Frustrating spins 3/2 on a doubly bridged pair of triangles

All 6 sites have spin s = 3/2. H = Σ J Sᵢ·Sⱼ over 8 bonds:
J = 2 on 1–2, 1–3, 4–6, 5–6
J = 1 on 2–5, 3–4
J = x on 2–3, 4–5
As x rises from 0, bound the first point x* at which the ground state's total spin changes.

Bounds are rounded outwards (lower ones down, upper ones up), and the intercepts and slopes of the states' lines are rounded up.

Write H = A + xB. For x ≤ 0, Lieb–Mattis applies to the sublattices {1,4,5} and {2,3,6}, of spins 3×3/2 = 9/2 and 3×3/2 = 9/2, so S = 0. Let E be the lowest energy with S = 0, and F that of the other 9 sectors. Certified diagonalization (<0.1 s) gives, at x = 0:
S | multiplets | energy ≥ | slope ⟨B⟩ ≤
0 | 34 | −29.158 | 4.326
1 | 90 | −28.173 | 4.357
2 | 120 | −26.168 | 4.406
3 | 120 | −23.032 | 4.447
The 6 sectors left out have energy ≥ −18.342.

Split B into solvable pieces:
  S₂·S₃ ≥ −(3/2)×(3/2 + 1) = −3.75; likewise S₄·S₅
So B ≥ −2×3.75 = −7.5. By Weyl, F ≥ −28.173 − 7.5x while E's state at x = 0 gives E ≤ −29.157 + 4.326x, so x* ≥ 0.984/11.826 ≥ 0.0832.

E and F are concave, so they lie above their chords and below their states' lines ⟨A⟩ + x⟨B⟩. The spin holds while one of E's lines is under F's chords, and has changed once one of F's lines is under E's chords.
x = 2: E ≥ −25.041 with line −19.502 − 2.768x, and F ≥ −24.172 (S = 1) with line −17.047 − 3.561x.
  −29.157 + 4.326x minus F's chord is −0.984 at 0 and 3.667 at 2, so x* ≥ 2×0.984/4.651 ≥ 0.42.
x = 1: E ≥ −25.129 with line −28.417 + 3.29x, and F ≥ −24.061 (S = 1) with line −27.546 + 3.486x.
  [0, 1] is safe: at worst, where two of E's lines meet at 0.74/1.036, −26.067 < −25.236.
  −28.417 + 3.29x minus F's chord is −1.066 at 1 and 2.335 at 2, so x* ≥ 1 + 1×1.066/3.401 ≥ 1.31.
x = 1.5: E ≥ −24.219 with line −24.036 − 0.121x, and F ≥ −23.071 (S = 1) with line −22.673 − 0.265x.
  [1, 1.5] is safe: at worst, where two of E's lines meet at 4.381/3.411, −24.191 < −23.498.
  [1.5, 2] is safe: at worst, where two of E's lines meet at 4.534/2.647, −24.243 < −23.540.

So S = 0 for every x up to 2, and x* is larger, if it exists. Classical spins start to cant near 1.00. Further diagonalization finds a ground state with S = 0 at x = 3, 5 and 10.